Quantum energy of a crystal with the diatomic honeycomb structure at T = 1/10

An infinite planar crystal has lattice vectors (1, 1) and (−1, 2) along two unit axes at 60°, with A of mass 2 at (0, 0) and B of mass 1 at (1, 0). Each pair along a unit vector n has energy ½κ(n·(u − u′))² in its in-plane displacements, with κ = 3 at distance 1 and κ = 2 at distance √3. With ħ and Boltzmann's constant 1, bound W, the excess of the quantum over the classical mean energy per mode.

Bounds are rounded outwards (lower ones down, upper ones up), and the gaps between them come from the printed numbers.

W is the mean of g = T(y coth y − 1), y = 5√x, over the eigenvalues x = ω² of D, the matrix of force constants with each row divided by the mass of its site. As a sum of 2Tx/(x + ν²) over Matsubara frequencies ν, g(x) has derivatives of alternating sign. Since (a − b)² ≤ 2a² + 2b² for each spring, x is at most twice the highest ω² of one atom with the rest clamped, so x ≤ 21.

Site A has three springs of 3 to mass 1 and six springs of 2 to mass 2, so its own block of D has eigenvalues 21/4, 21/4 and it adds to tr D² 2×(21/4)² + 3×9/2 + 6×1 = 597/8.
Site B has three springs of 3 to mass 2 and six springs of 2 to mass 1, so its own block of D has eigenvalues 21/2, 21/2 and it adds to tr D² 2×(21/2)² + 3×9/2 + 6×4 = 258.

For k = 0, 1, …, the moments mₖ = ⟨xᵏ⟩ begin 1, 63/8, 2661/32, 128493/128, 6707889/512, 368488413/2048. The means of (21 − x)xᵏ begin 105/8, 2631/32, 95031/128, 4085523/512, 194974263/2048.

A Gauss, Radau or Lobatto rule replaces the spectrum by a few weighted nodes with the same moments up to order K, fixing none, one or both ends of x's range as nodes. The others are the roots of a polynomial that is orthogonal under the weight which vanishes at those ends. The rule integrates a Hermite interpolant of g, whose remainder has one sign, so rules with a node at 0 give lower bounds and the others upper bounds.
K = 1: Lobatto gives (5/8) g(0) + (3/8) g(21), so W ≥ 0.821.
   Gauss gives g(63/8), so W ≤ 1.304.
K = 2: Radau gives (451/1774) g(0) + 0.7458 g(887/84), so W ≥ 1.137.
   Radau gives 0.8907 g(877/140) + (451/4126) g(21) ≈ 1.026 + 0.240, so W ≤ 1.266.
K = 3: Lobatto gives 0.1914 g(0) + 0.76066 g(9.0299) + 0.04792 g(21) ≈ 0 + 1.0668 + 0.1050, so W ≥ 1.171.
   Gauss, from the roots of 3608x² − 59562x + 169023, gives 0.5411 g(3.641) + 0.45891 g(12.868) ≈ 0.4621 + 0.7772, so W ≤ 1.240.
K = 4: Radau, from the roots of 450728x² − 8964126x + 37201155, gives 0.1099 g(0) + 0.5657 g(5.901) + 0.32435 g(13.987) ≈ 0 + 0.6305 + 0.5741, so W ≥ 1.204.
   Radau, from the roots of 1358264x² − 19883706x + 47725557, gives 0.4548 g(3.026) + 0.5273 g(11.61) + 0.01785 g(21) ≈ 0.350 + 0.846 + 0.039, so W ≤ 1.235.

Gaps are relative to the last row's midpoint, W ≈ 1.23, and some odd K are skipped.
K | W ≥ | W ≤ | gap/W
5 | 1.210 | 1.231 | 1.7%
6 | 1.2197 | 1.2293 | 0.78%
7 | 1.2213 | 1.2279 | 0.54%
8 | 1.2236 | 1.2276 | 0.33%
10 | 1.2249 | 1.2268 | 0.15%
12 | 1.22555 | 1.22647 | 0.075%
14 | 1.22582 | 1.22630 | 0.039%
16 | 1.22596 | 1.22621 | 0.020%
18 | 1.22602 | 1.22616 | 0.011%
These rules and 18 exact moments took 0.3 s. The Wigner–Kirkwood series begins with about 6.562500 − 115.4948 + 3319.615 − 108311.4 ≈ −105101, with growing terms. Over a range of T, K = 8 gives:
T | W ≥ | W ≤
2/5 | 0.943280 | 0.943322
1/5 | 1.1271 | 1.1284
1/10 | 1.2236 | 1.2276
1/20 | 1.2720 | 1.2776
1/40 | 1.2962 | 1.3026

Taking diagonal elements on B alone, with moments 1, 21/2, 129, 3387/2, 1485315/64, 42013359/128, …, bounds its kinetic energy per coordinate: 0.783428 ≤ ⟨p²/2m⟩ ≤ 0.783470, where classically it is 1/20.